Orientation of bromotrichlorosilane in 200 kV/cm and 100 GW/cm²

Treat bromotrichlorosilane (SMILES Cl[Si](Cl)(Cl)Br) as a rigid symmetric top with B = 0.8662 GHz. A static field of 200 kV/cm acts on its dipole of 0.25 D, and a nonresonant laser of 100 GW/cm², polarized along that field, acts on its polarizability anisotropy of 1.2 Å³ (B3LYP/def2-SVPD). The coupling is 0.5034 GHz per D·kV/cm and 0.3163 GHz per Å³·GW/cm². In units of B, rounded, with constants dropped and nuclear spin ignored,

H = J² − 29.1 cos θ − 43.8 cos²θ,

where θ is the angle between axis and field. The angular momentum J has projection M = 0 on the field and K = 2 on the axis. Bound the lowest energy E in this sector, and its ⟨cos θ⟩. All claims are about this model, not about experiment.

Bounds, including derived ones and the tabulated min U and max U, are rounded outwards (lower ones down, upper ones up). Slacks come from the printed numbers.

Put c = cos θ and write the state's θ dependence as (1 − c²)f(c). Then H takes f to −(1 − c²)f″ + 6cf′ + (6 − 29.1c − 43.8c²)f. Dropping the derivatives gives E ≥ −66.90, from c = 1. The field-free state f = 1 has ⟨c⟩ = 0 and ⟨c²⟩ = 1/7, so E ≤ −0.25.

For f = exp(∫W dc) the local energy is

U = 6 − 29.1c − 43.8c² + 6cW − (1 − c²)(W′ + W²),

and Barta's inequalities put E between its least and greatest values on [−1, 1]. The least is concave in W, so finding a good polynomial W is a convex problem.

W = 4.9 gives U = −18.01 + 0.3c − 19.79c², with minima −38.10 at c = −1 and −37.50 at c = 1.

W = 4.97 + 1.44c gives U = −20.1409 − 13.5936c − 11.0927c² + 14.3136c³ + 2.0736c⁴, with minima −29.880 at c = −1 and −29.938 at c = 0.79.

W = 5.505 + 1.379c − 0.655c² gives U ≈ −25.68403 − 9.94279c + 1.46793c² + 11.74928c³ − 5.73893c⁴ − 1.80649c⁵ + 0.42903c⁶, with minima −29.5260 at c = −1, −29.5287 at c = 0.73 and −29.5260 at c = 1.

In the table, Ritz's upper bound uses a polynomial f of one degree more than W. Degree 25 gives E ≤ −29.46924501, which is 29.2 below the field-free state's energy. Slack is the distance from min U up to that bound, relative to 29.2. The moments are those of the dual optimum, an uncertified distribution on the lowest points of U.

degree of W | min U | slack | max U | Ritz | ⟨c⟩ | ⟨c²⟩ | time
0 | −38.1 | 30% | −18 | −12 | 0.000 | 1.000 | 30 ms
1 | −29.94 | 1.6% | −17 | −21.2 | 0.733 | 0.641 | 50 ms
2 | −29.529 | 0.20% | −22.1 | −26.0 | 0.772 | 0.624 | 80 ms
3 | −29.4735 | 0.015% | −25.4 | −28.3 | 0.778 | 0.622 | 100 ms
5 | −29.469316 | 0.00024% | −28.2 | −29.406 | 0.778 | 0.622 | 200 ms
7 | −29.4692466 | 5.4×10⁻⁶% | −29.23 | −29.4679 | 0.778 | 0.622 | 300 ms

The state of degree 25 has ⟨c⟩ = 0.778 and ⟨c²⟩ = 0.622. Altogether −29.4692466 ≤ E ≤ −29.46924501, or about −25.53 GHz for bromotrichlorosilane. Barta's lower bound is closer than Ritz's upper one in every row. The constant W = 29.1/6 would make U flat, and the bound exact, if the cos²θ coupling were W² ≈ 23.5 in place of 43.8.

E is concave in the coupling x = 29.1 of cos θ, with slope −⟨cos θ⟩. Lower bounds on either side (each from its own W), with the Ritz bound at x (rounded up), therefore enclose the slope. W of degree 0 gives E ≥ −39 at x = −0.9 and E ≥ −54 at 59.1, so (−39 + 29)/30 ≤ ⟨cos θ⟩ ≤ (−29 + 54)/30, or −0.4 ≤ ⟨cos θ⟩ ≤ 0.9. W of degree 1 gives E ≥ −22.8 at x = 19.1 and E ≥ −37.4 at 39.1, so (−22.8 + 29.4)/10 ≤ ⟨cos θ⟩ ≤ (−29.4 + 37.4)/10, or 0.66 ≤ ⟨cos θ⟩ ≤ 0.80. W of degree 7 gives E ≥ −29.4458987 at x = 29.07 and E ≥ −29.4925959 at 29.13, so (−29.4458987 + 29.469245)/0.03 ≤ ⟨cos θ⟩ ≤ (−29.469245 + 29.4925959)/0.03, or 0.77821 ≤ ⟨cos θ⟩ ≤ 0.77837. The mean dipole of bromotrichlorosilane along the field is between 0.194552 and 0.194593 D.

Gaps and ratios use the printed bounds unless stated. Intermediate decimals and uncertified values are each rounded from full precision. The final lower bound is the table's at degree 7.